Frustrating spins 1/2 on an octagonal bipyramid

All 10 sites have spin s = 1/2. H = Σ J Sᵢ·Sⱼ over 24 bonds:
J = 1 on 1–9, 1–10, 2–9, 2–10, 3–9, 3–10, 4–9, 4–10, 5–9, 5–10, 6–9, 6–10, 7–9, 7–10, 8–9, 8–10
J = −1 on 1–2, 1–8, 2–3, 4–5, 6–7, 7–8
J = x on 3–4, 5–6
As x rises from 0, bound the first point x* at which the ground state's total spin changes.

Bounds are rounded outwards (lower ones down, upper ones up), and the intercepts and slopes of the states' lines are rounded up. Percentages come from the printed bounds.

Write H = A + xB. For x ≤ 0, Lieb–Mattis applies to the sublattices {1…8} and {9,10}, of spins 8×1/2 = 4 and 2×1/2 = 1, so S = 3. Let E be the lowest energy with S = 3, and F that of the other 5 sectors. Certified diagonalization (<0.1 s) gives, at x = 0:
S | multiplets | energy ≥ | slope ⟨B⟩ ≤
0 | 42 | −3.367 | −0.283
1 | 90 | −4.501 | −0.666
2 | 75 | −5.501 | −0.166
3 | 35 | −6.501 | 0.501
4 | 9 | −2.501 | 0.501
5 | 1 | 2.499 | 0.501

Split B into solvable pieces:
  S₃·S₄ ≥ −(1/2)×(1/2 + 1) = −0.75; likewise S₅·S₆
So B ≥ −2×0.75 = −1.5. By Weyl, F ≥ −5.501 − 1.5x while E's state at x = 0 gives E ≤ −6.499 + 0.501x, so x* ≥ 0.998/2.001 ≥ 0.498.

E and F are concave, so they lie above their chords and below their states' lines ⟨A⟩ + x⟨B⟩. The spin holds while one of E's lines is under F's chords, and has changed once one of F's lines is under E's chords. A coarse scan first finds the spin changed at x = 1.5, so start there.
x = 1.5: E ≥ −5.751 with line −6.499 + 0.501x, and F ≥ −6.23 (S = 1) with line −4.149 − 1.386x.
  −6.499 + 0.501x minus F's chord is −0.998 at 0 and 0.4825 at 1.5, so x* ≥ 1.5×0.998/1.4805 ≥ 1.01.
  −4.149 − 1.386x minus E's chord is 2.352 at 0 and −0.477 at 1.5, so x* ≤ 1.5×2.352/2.829 ≤ 1.25.
x = 1.1: E ≥ −5.951 with line −6.499 + 0.501x, and F ≥ −5.899 (S = 2) with line −5.407 − 0.446x.
  [0, 1.1] is safe: at worst, at 1.1, −5.947 < −5.899.
  −6.499 + 0.501x minus F's chord is −0.0489 at 1.1 and 0.4825 at 1.5, so x* ≥ 1.1 + 0.4×0.0489/0.5314 ≥ 1.136.
  −5.407 − 0.446x minus E's chord is 0.0534 at 1.1 and −0.325 at 1.5, so x* ≤ 1.1 + 0.4×0.0534/0.3784 ≤ 1.157.
x = 1.17: E ≥ −5.9151 with line −6.4999 + 0.5001x, and F ≥ −5.9304 (S = 2) with line −5.4034 − 0.4503x.
  −6.4999 + 0.5001x minus F's chord is −0.05079 at 1.1 and 0.015617 at 1.17, so x* ≥ 1.1 + 0.07×0.05079/0.066407 ≥ 1.1535.
  −5.4034 − 0.4503x minus E's chord is 0.05227 at 1.1 and −0.015151 at 1.17, so x* ≤ 1.1 + 0.07×0.05227/0.067421 ≤ 1.1543.

So 1.1535 ≤ x* ≤ 1.1543. The width is 0.069% of the lower end, and Weyl's bound reached 43% of that end. To first order in x, S = 2 would cross at (−5.501 + 6.501)/(0.501 + 0.166) ≈ 1.50. Classical spins start to cant near 1.15. Further diagonalization finds a ground state with S = 2 at x = 1.16; S = 1 at x = 1.5, 2, 3, 5 and 10.